The three lowest ¹D levels of Be²⁺, with the repulsion screened at κ = 0.8

Two electrons move in continuous space around a fixed nucleus of charge 4. In atomic units,
H = p₁²/2 + p₂²/2 − 4/r₁ − 4/r₂ + exp(−0.8r₁₂)/r₁₂.
The ¹D sector has L = 2, even parity and symmetry in the positions of 1 and 2. Its continuum starts at E∞ = −8, the 1s energy of Be³⁺. Enclose its lowest levels E₁ ≤ E₂ ≤ E₃, relative to the binding energies Bₖ = E∞ − Eₖ, taking the bound on E₄ from a homotopy.

Bounds and the final ranges are rounded outwards (lower ends down, upper ends up), but Ritz values along the path to the nearest. Gaps, shortfalls and margins come from the printed numbers, unless stated otherwise.

The start. Dropping exp(−0.8r₁₂)/r₁₂ leaves the hydrogenic H(0), whose lowest ¹D levels are at least −8.8889 (1s3d), −8.5000 (1s4d), −8.3200 (1s5d), −8.2223 (1s6d), −8.1633 (1s7d), −8.1250 (1s8d), −8.0988 (1s9d), −8.0800 (1s10d), −8.0662 (1s11d) and −8.0556 (1s12d).

The homotopy. H(t) = H(0) + t × exp(−0.8r₁₂)/r₁₂ increases with t, so a lower bound on a level holds for all later t. Each step picks a t at which level j is still under the known bound ρ on level j + 1, and bounds level j by Temple's inequality, Eⱼ ≥ ⟨H⟩ − σ²/(ρ − ⟨H⟩), for a function of 170 terms with variance σ². It starts from H(0)'s level 6 less a small allowance, and rounds each bound down:
t | known | ⟨H(t)⟩ | σ² | new
1 | E₆ ≥ −8.1251 | −8.15783 | 5.65e-6 | E₅ ≥ −8.1581
1 | E₅ ≥ −8.1581 | −8.20829 | 2.71e-4 | E₄ ≥ −8.2137
So the index falls from 6 to 4, and that level's Ritz value at t = 1 is −8.2136.

The lowest Ritz values along the path, in the homotopy's space of 170 terms:
t | E₁ | E₂ | E₃ | E₄ | E₅
0 | −8.8889 | −8.5000 | −8.3200 | −8.2222 | −8.1633
0.25 | −8.8662 | −8.4917 | −8.3159 | −8.2199 | −8.1618
0.5 | −8.8453 | −8.4839 | −8.3121 | −8.2177 | −8.1605
0.75 | −8.8260 | −8.4765 | −8.3084 | −8.2156 | −8.1591
1 | −8.8081 | −8.4695 | −8.3049 | −8.2136 | −8.1579

Temple and Lehmann. Take the bound on E₄ as ρ = −8.2137. No level lies between E₃ and ρ, so (H − E₃)(H + 8.2137) ≥ 0. Any ψ with ⟨H⟩ < −8.2137 and variance σ² then gives E₃ ≥ ⟨H⟩ − σ²/(−8.2137 − ⟨H⟩). Temple's bound uses the third Rayleigh–Ritz function, and Lehmann's the function that maximizes the right-hand side, among
ψ = [w₂²P(Ω) + w₁w₂P(Ω − 2) + w₁²P(Ω − 4)] exp(−4r₁ − 0.46r₂) + [w₂²P(Ω − 2) + w₁w₂P(Ω − 3)] exp(−4r₁ − 4r₂) + (1 ↔ 2),
where wⱼ = xⱼ + iyⱼ, and each P(n) is any polynomial of degree n in r₁, r₂, r₁₂ (absent for n < 0). The table gives the Ritz upper bound, that function's variance, the two lower bounds, and the gap from Lehmann to Ritz.
Ω | terms | Ritz | σ² | Temple | Lehmann | gap/B₃ | seconds
1 | 4 | −0.46 | 21.5 | – | – | – | 0.02
2 | 12 | −8.2347 | 0.00585 | −8.52 | −8.319 | 0.28 | 0.06
3 | 29 | −8.2699 | 0.0167 | −8.57 | −8.307 | 0.12 | 0.1
4 | 59 | −8.2920 | 0.0217 | −8.57 | −8.306 | 0.046 | 0.3
5 | 107 | −8.3018 | 0.0101 | −8.42 | −8.3053 | 0.011 | 0.9
6 | 177 | −8.30442 | 0.00217 | −8.329 | −8.30511 | 0.0023 | 2
Up to Ω = 1 the Ritz value exceeds −8.2137, so no lower bound is given. Interval arithmetic certifies −8.30511 ≤ E₃ ≤ −8.30442, and the upper bound gives the scale B₃ ≈ 0.3044.

A certificate of 10 terms:
ψ = (1 − 0.465r₂ + 0.000147r₁₂ + 0.0548r₂² − 0.0000168r₂r₁₂ − 0.00138r₂³) w₂² exp(−4r₁ − 0.46r₂) + (−0.109 − 0.273r₁ + 1.08r₁₂) w₂² exp(−4r₁ − 4r₂) + (−0.0768) w₁w₂ exp(−4r₁ − 4r₂) + (1 ↔ 2)
has ⟨H⟩ ≈ −8.26280 and σ² ≈ 0.00213. Subtracting 0.00213/0.0491 gives E₃ ≥ −8.3062, which is 0.0058 B₃ short of the upper bound. Refitting without each term in turn, with unrounded coefficients, multiplies the shortfall by 24, 27, 1.0, 23, 1.0, 8.1, 1.0, 1.0, 1.3, 1.0.

Where the slack in E₃ is. By quadrature, each range of the larger distance holds these shares of the Ritz function's probability and variance:
max(r₁, r₂) | probability at Ω = 5 | σ² at Ω = 2 | σ² at Ω = 5
below 0.1 | < 0.1% | < 0.1% | 0.4%
0.1 to 1 | 0.3% | 27.9% | 76.8%
1 to 9 | 33.0% | 55.7% | 20.0%
9 to 20 | 66.3% | 11.2% | 1.4%
above 20 | 0.4% | 5.2% | 1.4%

Level 2. The lower bound on E₃, rounded down, now serves as ρ = −8.306, with
ψ = [w₂²P(Ω) + w₁w₂P(Ω − 2) + w₁²P(Ω − 4)] exp(−4r₁ − 1.3r₂) + [w₂²P(Ω − 2) + w₁w₂P(Ω − 3)] exp(−4r₁ − 4r₂) + (1 ↔ 2).
Ω | terms | Ritz | σ² | Temple | Lehmann | gap/B₂ | seconds
1 | 4 | −8.27 | 0.245 | – | – | – | 0.02
2 | 12 | −8.453 | 0.0313 | −8.67 | −8.519 | 0.14 | 0.05
3 | 29 | −8.4681 | 0.00500 | −8.499 | −8.4739 | 0.012 | 0.1
4 | 59 | −8.46941 | 4.11e-4 | −8.4720 | −8.46980 | 8.3e-4 | 0.3
5 | 107 | −8.469477 | 2.40e-5 | −8.46963 | −8.469504 | 5.8e-5 | 0.6
6 | 177 | −8.46948055 | 1.17e-6 | −8.4694878 | −8.4694824 | 3.9e-6 | 2
Up to Ω = 1 the Ritz value exceeds −8.306, so no lower bound is given. At Ω = 2, by the unrounded values, Lehmann gives up about 0.0049 in ⟨H⟩ to cut σ² from 0.0313 to 0.00995. So −8.4694824 ≤ E₂ ≤ −8.46948055, and the upper bound gives the scale B₂ ≈ 0.4695.

A certificate of 9 terms:
ψ = (1 + 0.13r₂² − 0.092r₁r₂ + 0.091r₁r₁₂ − 0.067r₂³ + 0.013r₁r₂² − 0.013r₁r₁₂²) w₂² exp(−4r₁ − 1.3r₂) + (−0.41 + 0.59r₁₂) w₂² exp(−4r₁ − 4r₂) + (1 ↔ 2)
has ⟨H⟩ ≈ −8.4660 and σ² ≈ 0.00216. Subtracting 0.00216/0.16 gives E₂ ≥ −8.480, which is 0.022 B₂ short of the upper bound. Refitted without each term in turn, the shortfall grows by factors of 11, 3.4, 1.4, 1.4, 29, 1.3, 1.3, 1.4, 1.6.

What mattered for E₂. With the space at Ω = 5 restricted in one way at a time, the unrounded bounds lie this far from the unrounded Ritz value at Ω = 6, in units of B₂:
restriction | terms | Ritz above | Lehmann below
full space | 107 | 5.5e-6 | 4.9e-5
without exp(−4r₁ − 4r₂) | 80 | 4.2e-5 | 0.0013
no r₁₂ in P | 48 | 2.2e-4 | 0.016
even powers of r₁₂ in P | 68 | 4.7e-5 | 0.010
P linear in r₁₂ | 78 | 1.4e-5 | 0.0023
P quadratic in r₁₂ | 95 | 5.9e-6 | 2.3e-4
only the factor w₂² | 76 | 4.7e-5 | 0.0023

Level 1. The lower bound on E₂, rounded down, now serves as ρ = −8.47, with
ψ = [w₂²P(Ω) + w₁w₂P(Ω − 2) + w₁²P(Ω − 4)] exp(−4r₁ − 1.7r₂) + [w₂²P(Ω − 2) + w₁w₂P(Ω − 3)] exp(−4r₁ − 4r₂) + (1 ↔ 2).
Ω | terms | Ritz | σ² | Temple | Lehmann | gap/B₁ | seconds
0 | 1 | −8.65 | 0.240 | −10.0 | −10.0 | 1.7 | 0.01
1 | 4 | −8.794 | 0.0270 | −8.878 | −8.841 | 0.058 | 0.02
2 | 12 | −8.8072 | 0.00460 | −8.821 | −8.8132 | 0.0074 | 0.05
3 | 29 | −8.80804 | 4.77e-4 | −8.8095 | −8.80887 | 0.0010 | 0.1
4 | 59 | −8.808070 | 4.28e-5 | −8.80820 | −8.808147 | 9.5e-5 | 0.3
5 | 107 | −8.8080713 | 3.97e-6 | −8.808084 | −8.8080781 | 8.4e-6 | 0.7
6 | 177 | −8.80807141 | 4.71e-7 | −8.8080729 | −8.80807207 | 8.2e-7 | 2
So −8.80807207 ≤ E₁ ≤ −8.80807141, and the upper bound gives the scale B₁ ≈ 0.8081.

A certificate of 8 terms:
ψ = (1 + 1.37r₂ − 0.347r₁r₂ + 0.341r₁r₁₂ + 0.0967r₂³ + 0.103r₁r₂r₁₂ − 0.101r₁r₁₂²) w₂² exp(−4r₁ − 1.7r₂) + (0.743r₁₂) w₂² exp(−4r₁ − 4r₂) + (1 ↔ 2)
has ⟨H⟩ ≈ −8.80786 and σ² ≈ 0.00119. Subtracting 0.00119/0.33786 gives E₁ ≥ −8.8114, which is 0.0041 B₁ short of the upper bound. Refitted without each term in turn, the shortfall grows by factors of 7.4, 11, 2.2, 2.1, 5.1, 1.6, 1.6, 1.6.

Uncertified moments of three trial functions for E₁, where a cusp is the mean logarithmic slope of ψ at contact:
function | Ritz, Ω = 2 | Lehmann, Ω = 2 | Ritz, Ω = 6
⟨r₁⟩ = ⟨r₂⟩ | 1.632 | 1.591 | 1.652
⟨r₁₂⟩ | 2.915 | 2.834 | 2.956
⟨1/r₁₂⟩ | 0.3971 | 0.4070 | 0.3941
cusp in r₁ (Kato's value: −4) | −3.996 | −3.999 | −4.000

What the starting level buys:
start at t = 0 | steps in t | E₄ ≥ | margin over E₃'s upper bound, in B₃
E₄ ≥ −8.2223 | none | −8.2223 | 0.27
E₅ ≥ −8.1633 | 1 | −8.2138 | 0.30
E₆ ≥ −8.1251 | 1, 1 | −8.2137 | 0.30
E₇ ≥ −8.0988 | 1, 1, 1 | −8.2137 | 0.30
E₈ ≥ −8.08 | 1, 1, 1, 1 | −8.2137 | 0.30
E₉ ≥ −8.0662 | 1, 1, 1, 1, 1 | −8.2137 | 0.30
E₁₀ ≥ −8.0556 | 1, 1, 1, 1, 1, 1 | −8.2137 | 0.30

What follows. One unit of energy is about 27.211 eV, and the approximate values come from the lower ends. The last 2 columns show how far each lower bound falls short of the best upper one, divided by that level's scale.
k | Bₖ | ≈ Bₖ in eV | H(0) | Lehmann
1 | 0.80807141 to 0.80807207 | 22.0 | 0.10 | 8.2e-7
2 | 0.46948055 to 0.46948240 | 12.8 | 0.065 | 3.9e-6
3 | 0.30442 to 0.30511 | 8.28 | 0.051 | 0.0023
The fourth ¹D level is bound by at most 0.22.